Ground-state energy of soft matter in 3 dimensions with the flat-topped repulsion exp(−(r/1.1)³)

Identical classical particles lie in 3 dimensions at mean density 1, with the pair energy v(r) = exp(−(r/1.1)³). They may coincide. Bound e₀, the infimum of the energy per particle e over all periodic configurations, with any cell and any number of particles in it.

Bounds are rounded outwards (lower ones down, upper ones up). Unless stated otherwise, gaps come from the printed bounds.

Poisson summation gives, for any smooth and rapidly falling radial h,
e = [ĥ(0) − h(0)]/2 + ½ Σ n (v − h)(r) + ½ Σ m ĥ(k),
where n is the mean number of partners at distance r, m ≥ 0 is the Bragg intensity at |k| > 0 (1 for each reciprocal vector of a lattice), and transforms use exp(−2πik·x). The first term is Cohn and Kumar's bound if h ≤ v and ĥ ≥ 0. Numerically v̂(0) = 5.575, and v̂ dips to −0.089 at k = 0.78, so h = v isn't allowed. The bcc crystal has its first Bragg shell at 1.122, and putting that at the dip would take (1.122/0.78)³ = 3.0 particles per site.

The best trial crystal from a wider scan, and four of its rivals, with each pair on a site costing v(0) = 1. Both v and e use the unrounded r, and e covers all shells, with the tail bounded.
crystal | per site | first three r (n) on other sites | v(r) | e, at most
bcc | 3 | 1.574 (24), 1.817 (18), 2.57 (36) | 0.0535, 0.0110, 2.90×10⁻⁶ | 1.7414
fcc | 3 | 1.619 (36), 2.289 (18), 2.804 (72) | 0.0413, 0.000121, 6.4×10⁻⁸ | 1.7441
ideal hcp | 3 | 1.619 (36), 2.289 (18), 2.644 (6) | 0.0413, 0.000121, 9.37×10⁻⁷ | 1.7441
fcc | 4 | 1.782 (48), 2.52 (24), 3.086 (96) | 0.0143, 6.02×10⁻⁶, 2.6×10⁻¹⁰ | 1.843
ideal hcp | 4 | 1.782 (48), 2.52 (24), 2.91 (8) | 0.0143, 6.02×10⁻⁶, 9.2×10⁻⁹ | 1.843

A certificate of degree 3. With x = 0.5πr² and y = πk²/0.5, the transform takes x, x², x³ times e⁻ˣ to 1.5 − y, 3.75 − 5y + y², 13.125 − 26.25y + 10.5y² − y³ times 0.5^(−3/2) e⁻ʸ. So
h = (0.999 + 0.156x + 0.232x² − 0.0444x³) e⁻ˣ has
ĥ = 0.5^(−3/2) (1.52025 − 0.1505y − 0.2342y² + 0.0444y³) e⁻ʸ.
Interval arithmetic proves h ≤ v and ĥ ≥ 0. It's nearly tight at r = 0 (v = 1.000, h = 0.9990), r = 1.72 (v = 0.02186, h = 0.02185) and k = 0.78 (ĥ = 0.00017). With ĥ(0) = 4.2999 it gives e₀ ≥ 1.650.

Higher degrees, verified in the same way, with the best of five widths. Gaps are relative to the correlation energy, 1.047, by which the upper bound undercuts the 2.788 of uncorrelated particles. The shells (uncertified) are the first with a weight over 0.001 in the relaxed optimum, the cheapest n, m ≥ 0 that obey Poisson's formula to that degree. No configuration need have them.
degree | x/πr² | r (n) | k (m) | lower bound | gap | seconds (for that width)
3 | 0.5 | 0 (2.24), 1.718 (48.3) | 0.784 (14.8) | 1.6533 | 8.4% | 0.05
7 | 0.5 | 0 (2.16), 1.678 (42.8), 2.825 (110) | 0.78 (13.6), 1.31 (34.2) | 1.6927 | 4.7% | 0.07
15 | 0.5 | 0 (2.15), 1.674 (42.2), 2.745 (79.9) | 0.779 (13.4), 1.278 (25.4) | 1.6968 | 4.3% | 0.1
27 | 0.5 | 0 (2.15), 1.673 (42.2), 2.741 (78.3) | 0.779 (13.4), 1.277 (24.9) | 1.6970 | 4.2% | 0.1
41 | 0.8 | 0 (2.15), 1.673 (42.2), 2.741 (78.2) | 0.779 (13.4), 1.277 (24.9) | 1.6970 | 4.2% | 0.4
So 1.6970 ≤ e₀ ≤ 1.7414.

The gap, from unrounded values, shell by shell in the best trial state:
shell | n or m | share of gap
r = 0 | 2 | under 0.1%
r = 1.574 | 24 | 40.4%
r = 1.817 | 18 | 28.8%
k = 0.778 | 12 | under 0.1%
k = 1.101 | 6 | 21.2%
k = 1.348 | 24 | 1.6%
Farther shells supply 8.0%.

The last h also proves e₀ ≥ 2.197ρ − 0.5 at every density ρ. If no two particles are closer than r₀, h ≤ v is only needed beyond it, and degree 41 gives e ≥ 1.7081 for r₀ = 0.1, e ≥ 1.7402 for r₀ = 0.2 and e ≥ 1.7958 for r₀ = 0.3. So no configuration that keeps all particles 0.3 apart can reach e₀.